25 particles with the Coulomb repulsion 1/r in a periodic 2D cell

25 identical classical particles lie in a periodic cell of area 25, which is a rhombus with cos γ = 1/4. They and their images interact by v(r) = 1/r, in a uniform neutralizing background. Enclose e₀, the least value of the energy per particle e.

Bounds, including those on the frustration, are rounded outwards (lower ones down, upper ones up) after allowing for numerical error, which can move even a round value. Gaps come from the printed bounds.

The edges are 5.081, 5.081, and the wave exp(2πik·x) with indices (n₁ n₂) has k² = q/48.412, where q = 2n₁² + 2n₂² − n₁n₂. Take Ewald's split v = s + w with s = erfc(√π r)/r, and let a hat denote the Fourier transform. Then e = b + ½ Σ s(r) + ½ Σ m ŵ(k). The first sum is over a particle's partners and images, averaged over particles, and the second over k ≠ 0, with m = |Σ exp(2πik·x)|²/625. The constant is b = [−ŝ(0) − w(0)]/2 = −2. Both sums are nonnegative, so e₀ ≥ −2.0001.

A Bravais lattice fits if its reciprocal basis has integer indices with determinant ±25. The best found are:
basis | q | first three r (partners) | ½ Σ s | ½ Σ m ŵ | e, at most
(5 0) (1 −5) | 50, 57 | 1.016 (2), 1.085 (2), 1.132 (2) | 0.020733 | 0.020733 | −1.95853
(5 0) (3 5) | 50, 53 | 1.016 (2), 1.046 (2), 1.185 (2) | 0.02154 | 0.02154 | −1.95692
(5 0) (0 5) | 50, 50 | 1.016 (4), 1.245 (2), 1.607 (2) | 0.02285 | 0.02285 | −1.95430
(2 5) (5 0) | 48, 50 | 0.996 (2), 1.016 (2), 1.309 (2) | 0.02417 | 0.02417 | −1.95166
None of 304 numerical descents beats the first.

Following Delsarte and Yudin, move a function g(x) = Σ g_k cos(2πk·x)/25 from the first sum to the second. Both stay nonnegative if g lies below s summed over images and g_k ≥ −ŵ(k), and the bound rises by [g₀ − g(0)]/2. Linear programs find g, and Taylor bounds on boxes prove the inequality. Gaps are relative to the 0.0415 between b and the upper bound. Unused waves have g_k = 0, so their ½ Σ m ŵ is dropped, which is listed for the best trial on the same scale. The relaxed (dual) optimum can give an unused wave an impossible m ≤ −0.002, and the first with k² < 5.5 is named.
q up to | waves | lower bound | gap | dropped | violated | seconds
12 | 22 | −1.9963 | 91% | 50% | m(3 1) = −0.19 | 0.1
32 | 58 | −1.9826 | 58% | 50% | m(4 −1) = −0.28 | 0.2
53 | 90 | −1.9741 | 38% | 24% | m(5 −2) = −0.043 | 0.3
108 | 180 | −1.95983 | 3.1% | under 0.1% | m(7 5) = −0.22 | 0.5
162 | 268 | −1.95929 | 1.8% | under 0.1% | m(8 −3) = −0.036 | 1.5
243 | 394 | −1.95921 | 1.6% | under 0.1% | m(8 −6) = −0.065 | 1.2
So −1.95921 ≤ e₀ ≤ −1.95853.

Some waves of the best certificate, with m averaged over those related by symmetry (uncertified; 0 means zero within the solvers' tolerance):
indices | number | q | k | ŵ | ŵ + g_k | m, relaxed | m, trial
(1 0) | 4 | 2 | 0.203 | 3.00 | 3.04 | 0 | 0
(1 1) | 2 | 3 | 0.249 | 2.14 | 2.17 | 0 | 0
(1 −1) | 2 | 5 | 0.321 | 1.31 | 1.33 | 0 | 0
(4 −1) | 4 | 38 | 0.886 | 0.0298 | 0.0111 | 0 | 0
(4 3) | 4 | 38 | 0.886 | 0.0298 | 0.0116 | 0 | 0
(3 −3) | 2 | 45 | 0.964 | 0.0162 | 0.00079 | 0 | 0
(5 1) | 4 | 47 | 0.985 | 0.0137 | 0 | 0.012 | 0
(4 −2) | 4 | 48 | 0.996 | 0.0126 | 0 | 0.0035 | 0
(4 4) | 2 | 48 | 0.996 | 0.0126 | 0 | 0.15 | 0
(5 2) | 4 | 48 | 0.996 | 0.0126 | 0 | 0.047 | 0
(5 0) | 4 | 50 | 1.016 | 0.0107 | 0 | 0.22 | 0.50
(5 3) | 4 | 53 | 1.046 | 0.00834 | 0 | 0.11 | 0
(5 −1) | 4 | 57 | 1.085 | 0.00602 | 0 | 0.56 | 0.50
(4 −3) | 4 | 62 | 1.132 | 0.00403 | 0 | 0.11 | 0
(5 4) | 4 | 62 | 1.132 | 0.00403 | 0 | 0.30 | 0.50
(5 −2) | 4 | 68 | 1.185 | 0.00251 | 0.00022 | 0 | 0
(6 1) | 4 | 68 | 1.185 | 0.00251 | 0 | 0.091 | 0
(6 2) | 4 | 68 | 1.185 | 0.00251 | 0.00030 | 0 | 0
(6 0) | 4 | 72 | 1.220 | 0.00183 | 0.00043 | 0 | 0
(6 3) | 4 | 72 | 1.220 | 0.00183 | 0.0014 | 0 | 0
Over all waves, and from unrounded values, the trial's ½ Σ (ŵ + g_k) m is under 1% of the gap, and its pairs' s − g is the rest.

The infinite triangular crystal has e = −1.96052. This cell provably frustrates it, by between 0.0013 and 0.0020 per particle.